Four spin-½ fermions on a ring with a sideways force

Four spin-½ fermions (ħ = m = 1) move in the continuum on a ring of circumference 12, with −6 ≤ x ≤ 6, in the potential v(x) = −2 cos(πx/6). They have the Gaussian repulsion w(r) = 4 exp(−4r²) along the chord r = (12/π)|sin(πΔx/12)|. E is the lowest singlet without flux. What does a flux Φ of half a quantum do?

Bounds, including those on one-particle levels, are rounded outwards (lower ones down, upper ones up). Gaps come from the printed numbers.

The lowest one-particle levels are:
Φ | orbital | free wavenumber | energy to first order in v | certified at least
0 | 1 | 0 | 0 + 0 | −1.639
0 | 2, 3 | ±(1/6)π | 0.137 + 0 ± 0 | −0.935, −0.269
0 | 4, 5 | ±(1/3)π | 0.548 + 0 ± 0 | 0.353, 0.924
0 | 6, 7 | ±(1/2)π | 1.234 + 0 ± 0 | 1.450, 1.807
½ | 1, 2 | ±(1/12)π | 0.034 + 0 ± 1.000 | −1.639, −0.935
½ | 3, 4 | ±(1/4)π | 0.308 + 0 ± 0 | −0.269, 0.353
Dropping w gives E ≥ −2 × 1.639 − 2 × 0.935 = −5.148.

A preliminary trial state gives E ≤ −2.77. Bazley's inequality w ≥ P[P(w + c)⁻¹P]⁻¹P − c holds for any projection P and shift c > 0. If P keeps the orbital products with energy under the cutoff −2.77 + 6c, all others stay at or above −2.77, and a finite matrix gives the bound. Projected singly, the pairs in the orbitals (1,1,2,2), even or odd under exchange, would trade means for harmonic means:
pair | number | ⟨w⟩ | 1/⟨1/(w + 0.02)⟩ − 0.02
(1,1) even | 1 | 1.145 | 0.039
(1,2) odd | 3 | 0.605 − 0.512 ≈ 0.093 | 0.005
(1,2) even | 1 | 0.605 + 0.512 ≈ 1.117 | 0.036
(2,2) even | 1 | 0.798 | 0.015
First order is about −5.148 + 1.145 + 3 × 0.093 + 1.117 + 0.798 ≈ −1.809. The cutoff −2.65 keeps ten singlets and gives −4.920. The best trial state's main configurations in the first eight orbitals have these uncertified weights.
orbitals | energy | in that matrix's lowest state | in the best trial state
(1,1,2,2) | −2 × 1.639 − 2 × 0.935 = −5.148 | 0.9974 | 0.5536
(1,1,2,4) | −2 × 1.639 − 0.935 + 0.353 = −3.860 | 0.0017 | 0.2193
(1,1,3,3) | −2 × 1.639 − 2 × 0.269 = −3.816 | 0.0004 | 0.0649
(1,2,2,3) | −1.639 − 2 × 0.935 − 0.269 = −3.778 | 0.0005 | 0.0618
(2,2,4,4) | −2 × 0.935 + 2 × 0.353 = −1.164 | left out | 0.0113
(1,2,3,6) | −1.639 − 0.935 − 0.269 + 1.450 = −1.393 | left out | 0.0107
(2,3,3,4) | −0.935 − 2 × 0.269 + 0.353 = −1.120 | left out | 0.0077
all others | – | under 0.0005 | 0.0707

Rayleigh–Ritz gives upper bounds, and gaps are relative to w's effect, 2.27.
c | cutoff | states | lower | upper | gap | time
0.02 | −2.65 | 10 | −4.92 | −2.46 | 108% | 0.11 s
0.2 | −1.57 | 29 | −4.11 | −2.50 | 71% | 0.14 s
0.5 | 0.23 | 95 | −3.51 | −2.76 | 33% | 0.21 s
1 | 3.23 | 386 | −3.14 | −2.84 | 13% | 0.48 s
1.5 | 6.23 | 1023 | −3.01 | −2.88 | 5.7% | 1.8 s
So −3.01 ≤ E ≤ −2.88. The trial state has ⟨Σw⟩ ≈ 1.37 and largest natural occupations 1.874, 1.769, 0.208, 0.086.

The same method encloses the other states.
state | bound without w | main orbitals and weight | lower | upper | minus E
lowest triplet at Φ = 0 | −4.482 | (1,1,2,3), 70% | −2.84 | −2.71 | [0.04, 0.30]
lowest quintet at Φ = 0 | −2.490 | (1,2,3,4), 95% | −2.081 | −2.023 | [0.799, 0.987]
lowest singlet at Φ = ½ | −5.148 | (1,1,2,2), 55% | −3.02 | −2.87 | [−0.14, 0.14]
lowest triplet at Φ = ½ | −4.482 | (1,1,2,3), 70% | −2.84 | −2.70 | [0.04, 0.31]
lowest quintet at Φ = ½ | −2.490 | (1,2,3,4), 95% | −2.082 | −2.023 | [0.798, 0.987]
These enclosures do not resolve the ground state's shift. The ground state is a singlet at both fluxes.

Other repulsions give:
w | ground state at Φ = 0 | at Φ = ½ | shift
0.4 exp(−4r²) | singlet [−4.8304, −4.8230] | singlet [−4.8304, −4.8230] | [−0.0074, 0.0074]
exp(−4r²) | singlet [−4.416, −4.383] | singlet [−4.416, −4.383] | [−0.033, 0.033]
2 exp(−4r²) | singlet [−3.92, −3.74] | singlet [−3.93, −3.74] | [−0.19, 0.18]
6 exp(−4r²) | singlet or triplet [−2.62, −2.29] | singlet or triplet [−2.61, −2.30] | [−0.32, 0.32]